A few dressed operators in place of all of T1 and T2: 8 electrons in 8 orbitals of adenine with its N1–H12 bond stretched to 1.15 Å

Adenine (C₅H₅N₅, SMILES Nc1ncnc2[nH]cnc12, with its heavy atoms numbered from the left), with its N1–H12 bond stretched from 1.00 to 1.15 Å. Bond lengths in Å: N5–C6 1.33; C6–N7 1.36; N9–C10 1.37; C2–C10, C6–C10 1.41. We keep 8 electrons in 8 localized RHF/6-31G orbitals, and freeze the other 62. Filled in the mean field: 1 = σ(C6–N7), 2 = σ(N9–C10), 3 = σ(C6–C10), 4 = π(C2–C10–C6). Empty: 5 = π*(N5–C6–C10), 6 = σ*(C6–N7), 7 = σ*(N9–C10), 8 = σ*(C6–C10).

H = Σ h_pq E_pq + ½ Σ (pq|rs)(E_pq E_rs − δ_qr E_ps), where E_pq = a_p†a_q + b_p†b_q, and a and b annihilate up and down electrons. Our bounds are for this finite model, defined by these rounded integrals, with h_pq = h_qp, (pq|rs) = (qp|rs) = (rs|pq) and all others zero. Repulsion integrals under 15 were replaced by their mean field. All energies are in millihartree.
h11 = −3736, h22 = −3826, h33 = −4147, h44 = −3083, h55 = −2750, h66 = −2587, h77 = −2686, h88 = −2947, h12 = −30, h13 = −162, h16 = −210, h17 = −21, h18 = −130, h23 = −143, h26 = 21, h27 = 292, h28 = 99, h36 = −74, h37 = 66, h38 = 88, h45 = −39, h67 = 68, h68 = −93, h78 = −69
(11|11) = 785, (11|22) = 266, (11|33) = 418, (11|44) = 297, (11|55) = 432, (11|66) = 707, (11|77) = 264, (11|88) = 420, (22|22) = 769, (22|33) = 412, (22|44) = 396, (22|55) = 318, (22|66) = 266, (22|77) = 705, (22|88) = 428, (33|33) = 744, (33|44) = 456, (33|55) = 464, (33|66) = 453, (33|77) = 434, (33|88) = 668, (44|44) = 412, (44|55) = 361, (44|66) = 311, (44|77) = 405, (44|88) = 447, (55|55) = 448, (55|66) = 456, (55|77) = 327, (55|88) = 466, (66|66) = 697, (66|77) = 267, (66|88) = 456, (77|77) = 700, (77|88) = 453, (88|88) = 653
(15|15) = 17, (16|16) = 170, (18|18) = 15, (24|24) = 23, (27|27) = 172, (28|28) = 17, (34|34) = 44, (35|35) = 22, (36|36) = 21, (37|37) = 19, (38|38) = 151, (45|45) = 75, (47|47) = 18, (48|48) = 21, (56|56) = 30, (58|58) = 30, (68|68) = 26, (78|78) = 26
(11|13) = 18, (11|16) = −50, (11|17) = 21, (11|27) = −17, (11|28) = −19, (11|36) = 37, (11|38) = 88, (11|45) = −77, (11|68) = 17, (11|78) = 20, (22|18) = 19, (22|23) = 16, (22|26) = −21, (22|27) = 41, (22|37) = −33, (22|38) = −90, (22|45) = 75, (22|68) = 22, (33|16) = 88, (33|18) = 30, (33|27) = −89, (33|28) = −30, (33|68) = 18, (33|78) = 15, (44|16) = 42, (44|18) = 16, (44|27) = −69, (44|38) = −42, (44|45) = 42, (55|16) = 61, (55|27) = −46, (55|28) = −15, (55|38) = 50, (55|45) = −44, (66|17) = 18, (66|27) = −22, (66|28) = −21, (66|36) = 26, (66|38) = 105, (66|45) = −85, (66|78) = 20, (77|16) = 17, (77|18) = 20, (77|26) = −18, (77|27) = 27, (77|37) = −25, (77|38) = −101, (77|45) = 79, (77|68) = 21, (88|16) = 91, (88|18) = 23, (88|27) = −95, (88|28) = −21
(15|56) = 16, (16|38) = 38, (16|45) = −27, (18|68) = 17, (24|47) = −16, (24|57) = −15, (27|38) = 38, (27|45) = −31, (28|78) = −19, (34|58) = −32, (35|48) = −17, (36|68) = 20, (37|78) = −18, (38|45) = −81

Can we bound the energy E of the lowest singlet to within 0.2 with a few well-chosen sums of cubic operators? The variational 2-RDM (two-electron reduced density matrix) lower bound, or bootstrap, is a semidefinite program. Its unknowns are the one- and two-body moments (expectation values), and it minimizes ⟨H⟩ under conditions that the true state meets. The moments that it finds, the minimizer, need not be those of any state. They can be taken real, and averaged over spin rotations and the changes of orbitals' signs that leave H unchanged. We start with the sum rules ⟨N⟩ = 8, ⟨E_pq N⟩ = 8⟨E_pq⟩ and ⟨S²⟩ = 0, and with ⟨O†O⟩ ≥ 0 for every O that removes two electrons (the P condition), adds two (Q) or moves one (G). The three-index conditions T1 and T2 are large, so we impose them only on a few chosen operators, such as eigenvectors of their matrices at the current minimizer. Each can give a separate inequality, or a row of a small matrix, which covers their combinations too. At each step we try further conditions, shortlist them by their results, and from that list keep the cheapest that meets the target, or else the cheapest that gains at least half as much as the best.

For orbital 1, say, α1 = a1†a1, β1 = b1†b1, α1′ = 1 − α1, n1 = E11, and m1 = 2 − n1. A configuration lists the number of electrons in each orbital. The upper bound comes from a trial state, here the lowest singlet eigenvector, at −18085.635. Its main configurations, with their weights rounded down, are 22220000 97.1%, 22111001 0.56%, 20220020 0.52%, 02220200 0.49%, 22202000 0.45%, 22020002 0.34%. Numbers are computed in floating point unless they are called proved. Proved bounds are rounded outwards. Unproved energies and gains can be off by 1 in their last digit, as we round them so that they add up. Working uses the printed numbers, an expectation value given without working uses the unrounded moments, and a 0 may be a small number rounded.

Step 1. P, Q and G give −18088.858, which leaves a gap of 3.223. We show a few of the moments, rounded, in units of 10⁻⁴. We mostly pick ones that differ a lot from the trial state's, or that a test below depends on.
moment | meaning | trial state | minimizer
m1m4 | holes in σ(C6–N7) times holes in π(C2–C10–C6) | 7 | 91
m1n5 | holes in σ(C6–N7) times electrons in π*(N5–C6–C10) | 10 | 89
m1n6 | holes in σ(C6–N7) times electrons in σ*(C6–N7) | 213 | 234
m4n7 | holes in π(C2–C10–C6) times electrons in σ*(N9–C10) | 13 | 90
n5n7 | electrons in π*(N5–C6–C10) times electrons in σ*(N9–C10) | 10 | 78
E54² | a pair from π(C2–C10–C6) to π*(N5–C6–C10) | −1353 | −1451
E53E84 | electrons from σ(C6–C10) to π*(N5–C6–C10) and from π(C2–C10–C6) to σ*(C6–C10) | −302 | −232
Against the trial state, the minimizer changes the terms of H that move no electrons by +4.61. Among the others, it saves most on moving two electrons from σ(C6–C10) and π(C2–C10–C6) to π*(N5–C6–C10) and σ*(C6–C10) (−1.37), then a pair from π(C2–C10–C6) to π*(N5–C6–C10) (−0.73), then a pair from σ(C6–C10) to σ*(C6–N7) (−0.68).
With K = n5 + n6 + n7 + n8 electrons excited, ⟨K(K − 1)⟩/⟨K⟩ would be 1 for double excitations alone. It is 1.04 in the trial state and 1.98 in the minimizer, whose excitations come in larger bunches.

Erdahl's T1 condition is ⟨O†O + OO†⟩ ≥ 0 for any sum O of products of three annihilators. The three-body terms cancel. T2 is like T1, but for products of a creator followed by two annihilators.
We count one eigenvector for each spin multiplet, and mark the quartets with a star. T1's lowest eigenvalues are −25, −25, −24, −23, −21, −20, −19, −19, −18, −17. T2's lowest eigenvalues are −35, −35, −34, −33, −33, −30, −29, −28, −28, −28.

To find the numbered tests, we scan thousands of simple three-index inequalities at the minimizer, and pick a few that it breaks, favouring short ones with a large estimated gain.

(1) This tests a diagonal element of T2 on σ(C6–N7), π(C2–C10–C6) and σ*(C6–N7), with u = b4†a1a6, writing (u,v) for ⟨u†v + vu†⟩.
(u,u) = ⟨α1β4′α6 + α1′β4α6′⟩ = ⟨α1′ − α1′β4′ − α1′α6 + β4′α6⟩ = 61 − 21 − 60 + 13 = −7, which is impossible. The trial state gives 1.

T2′ extends T2 by letting each of its two squares add its own single annihilators, on any of the same orbitals, to O. Three sets in braces give the orbitals for each of O's three factors. Eigenvectors halfway to the trial state are taken at the mean of its moments and the minimizer's. Hastings's perturbative operators are [T, a_p] for empty p and [T†, a_p] for filled p, where T = ½ Σ (pi|qj) E_pi E_qj/(ε_i + ε_j − ε_p − ε_q), over filled i, j and empty p, q, has the double excitations of first-order perturbation theory, and ε is the diagonal of the Fock matrix.
A condition's cost is its number of Lagrange multipliers: one for an equation or inequality, and r(r + 1)/2 for each spin block with r rows, which makes 6304 for P, Q and G. Its gain is the rise in the bound when we add it and solve again.
To search for good orbitals for a type of condition, we estimate the gains of many choices, solve with up to three of the most promising, and list the best. Other candidates may just take the orbitals of a numbered test. In all we solve with 13 conditions, and list 12.
condition | cost | gain
lowest T1 eigenvector | 1 | 0.139
lowest T2 eigenvector | 1 | 0.318
T2 on {4}†{1}{6} | 4 | 0.119
8 lowest T1 eigenvectors as separate inequalities | 8 | 0.421
8 lowest T2 eigenvectors as separate inequalities | 8 | 0.423
8 lowest T2 eigenvectors halfway to the trial state as one matrix | 29 | 0.612
8 lowest T1 eigenvectors as one matrix | 36 | 0.548
8 lowest T1 eigenvectors halfway to the trial state as one matrix | 36 | 0.736
8 lowest T2 eigenvectors as one matrix | 36 | 0.482
T1 on {4,5}{2,7,8}{2,7,8} | 192 | 0.450
T2′ on the commutators [H, a_p] | 300 | 0.000
T2′ on the perturbative operators | 300 | 0.261
We keep the 8 lowest T2 eigenvectors as separate inequalities, and the gap falls to 2.800.

Step 2.
moment | meaning | trial state | minimizer
m1n5 | holes in σ(C6–N7) times electrons in π*(N5–C6–C10) | 10 | 45
m1n6 | holes in σ(C6–N7) times electrons in σ*(C6–N7) | 213 | 230
m4n7 | holes in π(C2–C10–C6) times electrons in σ*(N9–C10) | 13 | 65
n5n7 | electrons in π*(N5–C6–C10) times electrons in σ*(N9–C10) | 10 | 63
E53E84 | electrons from σ(C6–C10) to π*(N5–C6–C10) and from π(C2–C10–C6) to σ*(C6–C10) | −302 | −143
⟨K(K − 1)⟩/⟨K⟩ is 1.62, against 1.04 in the trial state.

T1's lowest eigenvalues are −18, −17, −16, −16, −15, −14, −13, −12, −12, −12. T2's lowest eigenvalues are −24, −23, −22, −22, −22, −21, −21, −20, −20, −20. The lowest eigenvector of T2 begins 0.48 a8†a7b2 + 0.31 b8†b7b2 − 0.19 a7†b8a7 + 0.18 a2†a7b2 + 0.18 a8†b8a8. These terms carry 43% of its weight, and on their own give ⟨O†O + OO†⟩ = 3, so the small terms are what makes it negative.

(2) This tests the spins and occupations of σ(C6–N7), π*(N5–C6–C10) and σ*(C6–N7) with the T1 operators u = a1a5b6 and v = b1a5a6.
(u,u) = ⟨α1α5β6 + α1′α5′β6′⟩ = ⟨α1′ − α1′α5 − α1′β6 + α5β6⟩ = 60 − 10 − 56 + 5 = −1, which is already impossible
(v,v) = ⟨β1α5α6 + β1′α5′α6′⟩ = ⟨β1′ − β1′α5 − β1′α6 + α5α6⟩ = 60 − 12 − 56 + 3 = −5, which is already impossible
(u,v) = ⟨−a1†b6†b1a6⟩ = −3
For O = u + v, (O,O) = −1 + (−5) + 2(−3) = −12, which is impossible. The trial state gives 1.

We solve with 11 conditions, and list 10.
condition | cost | gain
lowest T1 eigenvector | 1 | 0.099
(2) alone | 1 | 0.093
8 lowest T1 eigenvectors as separate inequalities | 8 | 0.278
8 lowest T2 eigenvectors as separate inequalities | 8 | 0.340
8 lowest T1 eigenvectors as one matrix | 36 | 0.351
8 lowest T2 eigenvectors as one matrix | 36 | 0.372
T1 on {1,6}{1,6}{3,5,8} | 84 | 0.190
16 lowest T2 eigenvectors as one matrix | 121 | 0.464
16 lowest T1 eigenvectors as one matrix | 136 | 0.633
8 lowest T2 eigenvectors in one matrix with those kept | 136 | 0.478
We keep the 8 lowest T2 eigenvectors as separate inequalities, and the gap falls to 2.460.

Step 3.
moment | meaning | trial state | minimizer
m1m3 | holes in σ(C6–N7) times holes in σ(C6–C10) | 8 | 46
m1m4 | holes in σ(C6–N7) times holes in π(C2–C10–C6) | 7 | 29
m1n6 | holes in σ(C6–N7) times electrons in σ*(C6–N7) | 213 | 228
m1n7 | holes in σ(C6–N7) times electrons in σ*(N9–C10) | 2 | 35
E53E84 | electrons from σ(C6–C10) to π*(N5–C6–C10) and from π(C2–C10–C6) to σ*(C6–C10) | −302 | −180
⟨K(K − 1)⟩/⟨K⟩ is 1.50, against 1.04 in the trial state.

T1's lowest eigenvalues are −13, −13, −13, −12, −12, −11, −11, −10, −9.8, −9.6. T2's lowest eigenvalues are −20, −18, −18, −17, −16, −16, −15, −15, −15, −14. The lowest eigenvector of T2 begins 0.34 a8†a6b1 − 0.34 a3†a6b1 − 0.29 a8†b6a1 + 0.26 a3†b3a3 − 0.24 a3†b1a1. These terms carry 44% of its weight, and on their own give ⟨O†O + OO†⟩ = 668.

(3) This tests the amplitude for moving two electrons from π(C2–C10–C6) to σ(C6–N7) and σ*(C6–N7) with the T2 operators u = b4†a1a6 and v = b1†a1a4.
(u,u) = ⟨α1β4′α6 + α1′β4α6′⟩ = ⟨α1′ − α1′β4′ − α1′α6 + β4′α6⟩ = 60 − 8 − 59 + 3 = −4, which is already impossible
(v,v) = ⟨α1β1′α4 + α1′β1α4′⟩ = ⟨β1′ − α1′β1′ + α1′α4′ − β1′α4′⟩ = 60 − 55 + 6 − 8 = 3
(u,v) = ⟨−a6†b1†b4a4⟩ = −3
For O = 2u + v, (O,O) = 4(−4) + 3 + 4(−3) = −25, which is impossible. The trial state gives 10.2. Mixing in 25/35.2 ≈ 71% of the trial state would repair it, so alone it can close at most that much of the gap.

We solve with 11 conditions, and list 10.
condition | cost | gain
lowest T1 eigenvector | 1 | 0.071
(3) alone | 1 | 0.035
8 lowest T1 eigenvectors as separate inequalities | 8 | 0.246
8 lowest T2 eigenvectors as separate inequalities | 8 | 0.277
16 lowest T2 eigenvectors as separate inequalities | 16 | 0.313
8 lowest T1 eigenvectors as one matrix | 36 | 0.309
8 lowest T1 eigenvectors halfway to the trial state as one matrix | 36 | 0.415
8 lowest T2 eigenvectors as one matrix | 36 | 0.315
T1 on {1,6}{1,3,5}{3,5,6} | 181 | 0.328
8 lowest T2 eigenvectors in one matrix with those kept | 300 | 0.478
We keep the 8 lowest T2 eigenvectors as separate inequalities, and the gap falls to 2.183.

Step 4.
moment | meaning | trial state | minimizer
m1n7 | holes in σ(C6–N7) times electrons in σ*(N9–C10) | 2 | 34
m2n7 | holes in σ(N9–C10) times electrons in σ*(N9–C10) | 231 | 245
m4n7 | holes in π(C2–C10–C6) times electrons in σ*(N9–C10) | 13 | 42
n6n7 | electrons in σ*(C6–N7) times electrons in σ*(N9–C10) | 2 | 37
E53E84 | electrons from σ(C6–C10) to π*(N5–C6–C10) and from π(C2–C10–C6) to σ*(C6–C10) | −302 | −205
Against the trial state, the minimizer changes the terms of H that move no electrons by +3.09. Among the others, it saves most on moving two electrons from σ(C6–C10) and π(C2–C10–C6) to π*(N5–C6–C10) and σ*(C6–C10) (−1.61).
⟨K(K − 1)⟩/⟨K⟩ is 1.45, against 1.04 in the trial state.

T1's lowest eigenvalues are −15, −13, −13, −13, −11, −9.2, −8.6, −8.1, −7.9, −7.4. T2's lowest eigenvalues are −19, −17, −17, −15, −15, −13, −13, −13, −13, −12. The lowest eigenvector of T2 begins 0.38 a8†a6b1 − 0.33 a8†b7a2 − 0.25 a8†b6a1 − 0.24 a3†b7a2 + 0.23 a3†a6b1. These terms carry 43% of its weight, and on their own give ⟨O†O + OO†⟩ = 0.

(4) This tests the spins and occupations of σ(N9–C10), π(C2–C10–C6) and σ*(N9–C10) with the T1 operators u = a2a4b7 and v = b2a4a7.
(u,u) = ⟨α2α4β7 + α2′α4′β7′⟩ = ⟨β7 + α2′α4′ − α2′β7 − α4′β7⟩ = 65 + 5 − 58 − 12 = 0
(v,v) = ⟨β2α4α7 + β2′α4′α7′⟩ = ⟨α7 + β2′α4′ − β2′α7 − α4′α7⟩ = 65 + 8 − 58 − 9 = 6
(u,v) = ⟨−a2†b7†b2a7⟩ = −6
For O = u + v, (O,O) = 0 + 6 + 2(−6) = −6, which is impossible. The trial state gives 1.7.

We solve with 11 conditions, and list 10.
condition | cost | gain
(4) with any coefficients | 3 | 0.024
8 lowest T1 eigenvectors as separate inequalities | 8 | 0.136
8 lowest T2 eigenvectors as separate inequalities | 8 | 0.159
16 lowest T1 eigenvectors as separate inequalities | 16 | 0.155
16 lowest T2 eigenvectors as separate inequalities | 16 | 0.165
8 lowest T1 eigenvectors as one matrix | 36 | 0.148
8 lowest T1 eigenvectors halfway to the trial state as one matrix | 36 | 0.203
8 lowest T2 eigenvectors as one matrix | 36 | 0.178
T1 on {6}{1,3,5}{1,3,5} | 51 | 0.140
8 lowest T2 eigenvectors in one matrix with those kept | 528 | 0.385
We keep the 8 lowest T1 eigenvectors halfway to the trial state as one matrix, and the gap falls to 1.980.

Step 5. The unit is now 10⁻⁵.
moment | meaning | trial state | minimizer
m1n7 | holes in σ(C6–N7) times electrons in σ*(N9–C10) | 16 | 318
m2n7 | holes in σ(N9–C10) times electrons in σ*(N9–C10) | 2307 | 2430
n6n7 | electrons in σ*(C6–N7) times electrons in σ*(N9–C10) | 16 | 331
E32² | a pair from σ(N9–C10) to σ(C6–C10) | 152 | 280
E53E84 | electrons from σ(C6–C10) to π*(N5–C6–C10) and from π(C2–C10–C6) to σ*(C6–C10) | −3020 | −2205
⟨K(K − 1)⟩/⟨K⟩ is 1.38, against 1.04 in the trial state.

T1's lowest eigenvalues are −104, −97, −86, −83, −81, −73, −65, −64, −62, −60. T2's lowest eigenvalues are −133, −125, −122, −118, −117, −117, −109, −108, −103, −102. The lowest eigenvector of T2 begins 0.34 a8†a6b1 + 0.31 a3†a6b1 − 0.24 a3†b6a1 − 0.21 a3†a7b2 + 0.19 b8†b6b1. These terms carry 35% of its weight, and on their own give ⟨O†O + OO†⟩ = 12.

(5) This tests the amplitude for moving a pair from σ(N9–C10) to σ(C6–C10) with the T1 operators u = a2b2a7 and v = a3b3a7.
(u,u) = ⟨α2β2α7 + α2′β2′α7′⟩ = ⟨α7 + α2′β2′ − α2′α7 − β2′α7⟩ = 653 + 570 − 639 − 576 = 8
(v,v) = ⟨α3β3α7 + α3′β3′α7′⟩ = ⟨α7 + α3′β3′ − α3′α7 − β3′α7⟩ = 653 + 422 − 69 − 86 = 920
(u,v) = ⟨a3†b3†b2a2⟩ = 140
For O = 8u − v, (O,O) = 64(8) + 920 − 16(140) = −808, which is impossible. The trial state gives 710. So alone it can close at most 808/1518 ≈ 53% of the gap.

We solve with 11 conditions, and list 10.
condition | cost | gain
lowest T1 eigenvector | 1 | 0.049
(5) alone | 1 | 0.012
8 lowest T1 eigenvectors as separate inequalities | 8 | 0.095
8 lowest T2 eigenvectors as separate inequalities | 8 | 0.110
8 lowest T1 eigenvectors as one matrix | 36 | 0.125
8 lowest T2 eigenvectors as one matrix | 36 | 0.137
8 lowest T2 eigenvectors halfway to the trial state as one matrix | 36 | 0.222
8 lowest T1 eigenvectors in one matrix with those kept | 136 | 0.189
T2 on {2,3,6,8}†{7}{2,3} | 172 | 0.042
8 lowest T2 eigenvectors in one matrix with those kept | 528 | 0.330
We keep the 8 lowest T2 eigenvectors halfway to the trial state as one matrix, and the gap falls to 1.758.

Step 6. The unit is now 10⁻⁴.
moment | meaning | trial state | minimizer
n5 | electrons in π*(N5–C6–C10) | 178 | 194
m1n7 | holes in σ(C6–N7) times electrons in σ*(N9–C10) | 2 | 18
m3n8 | holes in σ(C6–C10) times electrons in σ*(C6–C10) | 213 | 228
m4n8 | holes in π(C2–C10–C6) times electrons in σ*(C6–C10) | 68 | 87
E53E84 | electrons from σ(C6–C10) to π*(N5–C6–C10) and from π(C2–C10–C6) to σ*(C6–C10) | −302 | −214
⟨K(K − 1)⟩/⟨K⟩ is 1.26, against 1.04 in the trial state.

T1's lowest eigenvalues are −8.3, −8.2, −6.8, −5.5, −5.0, −4.8, −4.5, −4.5, −4.0, −3.8. T2's lowest eigenvalues are −10, −9.9, −9.7, −9.6, −9.3, −9.0, −8.7, −8.3, −8.3, −8.2. The lowest eigenvector of T2 begins 0.35 a8†b8a4 − 0.34 a4†b4a4 − 0.30 a2†a4b2 + 0.27 a4†b6a1 + 0.23 b4†b6b1. These terms carry 45% of its weight, and on their own give ⟨O†O + OO†⟩ = 1146.

(6) This tests the spins and occupations of σ(C6–C10), π(C2–C10–C6) and σ*(C6–C10) with the T1 operators u = a3a4b8 and v = b3a4a8.
(u,u) = ⟨α3α4β8 + α3′α4′β8′⟩ = ⟨β8 + α3′α4′ − α3′β8 − α4′β8⟩ = 77 + 11 − 41 − 28 = 19
(v,v) = ⟨β3α4α8 + β3′α4′α8′⟩ = ⟨α8 + β3′α4′ − β3′α8 − α4′α8⟩ = 77 + 26 − 41 − 16 = 46
(u,v) = ⟨−a3†b8†b3a8⟩ = −32
For O = 3u + 2v, (O,O) = 9(19) + 4(46) + 12(−32) = −29, which is impossible. The trial state gives 17.3. So alone it can close at most 29/46.3 ≈ 63% of the gap.

We solve with 11 conditions, and list 10.
condition | cost | gain
lowest T1 eigenvector | 1 | 0.038
(6) alone | 1 | 0.010
8 lowest T1 eigenvectors as separate inequalities | 8 | 0.133
8 lowest T2 eigenvectors as separate inequalities | 8 | 0.125
8 lowest T1 eigenvectors as one matrix | 36 | 0.151
8 lowest T2 eigenvectors as one matrix | 36 | 0.132
8 lowest T2 eigenvectors halfway to the trial state as one matrix | 36 | 0.166
T2 on {3,8}†{5}{3,8} | 46 | 0.014
8 lowest T1 eigenvectors in one matrix with those kept | 136 | 0.205
8 lowest T2 eigenvectors in one matrix with those kept | 820 | 0.351
We keep the 8 lowest T1 eigenvectors in one matrix with those kept, and the gap falls to 1.553.

We stop here, at our limit of six steps.

These six additions cost 232, and fall short of the target. Leaving out each addition in turn would lose 0.000, 0.077, 0.235, 0.000, 0.327 and 0.205. For comparison, P, Q and G would leave 0.713 with all of T1 at a cost of 15792, or 0.086 with all of T2′ at a cost of 164856.

For the conditions that we kept, the Lagrange multipliers write H as a constant plus terms with nonnegative expectation values (a sum-of-squares certificate, too long to print). Rounding them and the trial state, checking in exact arithmetic and rounding the result outwards proves −18087.188 ≤ E ≤ −18085.634.
Evaluating the certificate in the trial state shows where the remaining gap is, rounded so as to add up: 0.127 in P, 0.114 in Q, 0.620 in G, 0.167 in step 2's addition, 0.175 in step 3's addition, 0.037 in step 4's addition, 0.112 in step 5's addition and 0.201 in step 6's addition. The other condition has under 0.001.